How much do the electrons of Bi¹⁶⁺ repel?

The bismuth ion Bi¹⁶⁺ has 67 electrons and a fixed nucleus, with H = Σᵢ(−½∇ᵢ² − 83/rᵢ) + W (continuum, nonrelativistic, atomic units), where W sums 1/rᵢⱼ over 2211 pairs. Bound ⟨W⟩ and ⟨Σ1/rᵢ⟩ in an exact ground state, of energy E.

Bounds are rounded outwards (lower ones down, upper ones up). The gap and percentages come from the printed numbers.

The Hartree–Fock determinant [Kr] 4d¹⁰ 4f¹⁴ 5s² 5p⁵ ²P° gives E ≤ −20011. So for any number t, a lower bound L on H + tW gives, in the ground state, t⟨W⟩ ≥ L − E ≥ L + 20011. Smearing the 67 electrons to Gaussians of width s lowers their repulsion, and their difference from a screening charge (charges q shaped like exp(−r²/a²)) has a positive Coulomb energy. Dropping that square gives Onsager's inequality W ≥ Σᵢu(rᵢ) − D, with u(r) = maxₛ[Σq erf(r/√(a² + s²))/r − 1/(√(2π)s)] and D = ΣΣqq′/√(π(a² + a′²)). That leaves independent electrons, whose lowest levels we add up. At t = 0, (q, a) = (3.3, 0.024), (13, 0.085), (27.3, 0.25), (22.9, 0.53) gives D ≤ 7018.01 (the unrounded sum of self-energies near 181, 793, 1189, 395 and cross terms near 548, 405, 161, 1517, 626, 1204). At a few radii, with one term for each Gaussian and the smeared electron's self-energy last, adding the terms as rounded:

r | best s | u(r) | screened charge 83 − ru
0.01 | 0.013 | 131 + 170 + 123 + 49 − 31 = 442 | 78.6
0.03 | 0.018 | 93 + 162 + 122 + 49 − 22 = 404 | 70.9
0.1 | 0.037 | 33.0 + 113.5 + 115.8 + 48.1 − 10.8 = 299.6 | 53.0
0.3 | 0.087 | 11.0 + 43.3 + 81.1 + 43.5 − 4.6 = 174.3 | 30.7
1 | 0.34 | 3.30 + 13.00 + 27.28 + 22.33 − 1.17 = 64.74 | 18.3

Lower bounds on the filled levels of −½∇² − 83/r + u are 1s² −3018.19, 2s² −525.69, 2p⁶ −508.69, 3s² −137.67, 3p⁶ −129.22, 3d¹⁰ −113.00, 4s² −41.64, 4p⁶ −37.80, 4d¹⁰ −30.57, 4f¹⁴ −20.67, 5s² −16.82, 5p⁵ −15.32, so E ≥ −13335.96 − 7018.01 ≥ −20354. That gap, 343 or 1.7% of the upper bound's size, gets divided by t, so t can't be small, while a large t distorts the atom.

The ground state's kinetic energy is |E| (virial theorem), so rescaling it gives the sharper 2|E| − t⟨W⟩ ≤ 2√(|E||L|). As |E| − √(|E||L|) grows with |E| here, 20011 may stand for |E|. The table shows both versions.

t | L | ⟨W⟩, plain | ⟨W⟩, rescaled
−1 | −28521 | ≤ 8510 | ≤ 7759
−0.95 | −28042 | ≤ 8454 | ≤ 7743
−0.7 | −25751 | ≤ 8200 | ≤ 7684
−0.5 | −24052 | ≤ 8082 | ≤ 7711
−0.3 | −22476 | ≤ 8217 | ≤ 7979
−0.2 | −21736 | ≤ 8625 | ≤ 8447
−0.1 | −21028 | ≤ 10170 | ≤ 10044
0.07 | −19904 | ≥ 1528 | ≥ 1530
0.15 | −19412 | ≥ 3993 | ≥ 4023
0.2 | −19118 | ≥ 4465 | ≥ 4515
0.3 | −18569 | ≥ 4806 | ≥ 4896
0.5 | −17657 | ≥ 4708 | ≥ 4855
0.7 | −16908 | ≥ 4432 | ≥ 4619

At t = −0.7, with u and D multiplied by 0.3, (q, a) = (2.8, 0.022), (11, 0.07), (33.7, 0.19), (19.3, 0.36) gives 0.3D ≤ 2805.14 (the unrounded sum of self-energies near 42.7, 207, 715, 124 and cross terms near 142, 167, 50.7, 620, 196, 541) and, per electron, the lower bounds 1s² −3293.45, 2s² −740.49, 2p⁶ −734.49, 3s² −293.95, 3p⁶ −290.50, 3d¹⁰ −283.97, 4s² −152.29, 4p⁶ −150.33, 4d¹⁰ −146.64, 4f¹⁴ −141.60, 5s² −92.92, 5p⁵ −91.82, so H + tW ≥ −22945.72 − 2805.14 ≥ −25751. Hence ⟨W⟩ ≤ 2(20011 − √(20011 × 25751))/(−0.7) ≤ 7684.

At t = 0.3, with u and D multiplied by 1.3, (q, a) = (4.4, 0.028), (16.5, 0.11), (26.1, 0.34), (17.2, 0.95) gives 1.3D ≤ 7247.35 (the unrounded sum of self-energies near 359, 1284, 1039, 162 and cross terms near 938, 494, 117, 1768, 435, 653) and, per electron, the lower bounds 1s² −2943.53, 2s² −473.24, 2p⁶ −452.39, 3s² −104.29, 3p⁶ −94.54, 3d¹⁰ −76.01, 4s² −19.90, 4p⁶ −16.01, 4d¹⁰ −8.95, 5s² −1.98, 5p⁶ −0.96, 4f¹³ −0.15, so H + tW ≥ −11320.83 − 7247.35 ≥ −18569. Hence ⟨W⟩ ≥ 2(20011 − √(20011 × 18569))/0.3 ≥ 4896.

So 4896 ≤ ⟨W⟩ ≤ 7684, around the determinant's 6771. The width is 41% of that value and 8.1 times the energy gap, and rescaling removed 15% of the plain interval. The virial theorem also gives 83⟨Σ1/rᵢ⟩ = ⟨W⟩ + 2|E|, so ⟨Σ1/rᵢ⟩ is between (4896 + 40022)/83 ≥ 541 and (7684 + 40708)/83 ≤ 584. The determinant has 2 × 82.5 + 2 × 19.5 + 6 × 19.5 + 2 × 7.6 + 6 × 7.5 + 10 × 7.5 + 2 × 3.4 + 6 × 3.3 + 10 × 3.1 + 14 × 2.8 + 2 × 1.6 + 5 × 1.5 ≈ 564, subshell by subshell. The ratio of repulsion to nuclear attraction, ⟨W⟩/(⟨W⟩ + 2|E|), lies between 0.107 and 0.162.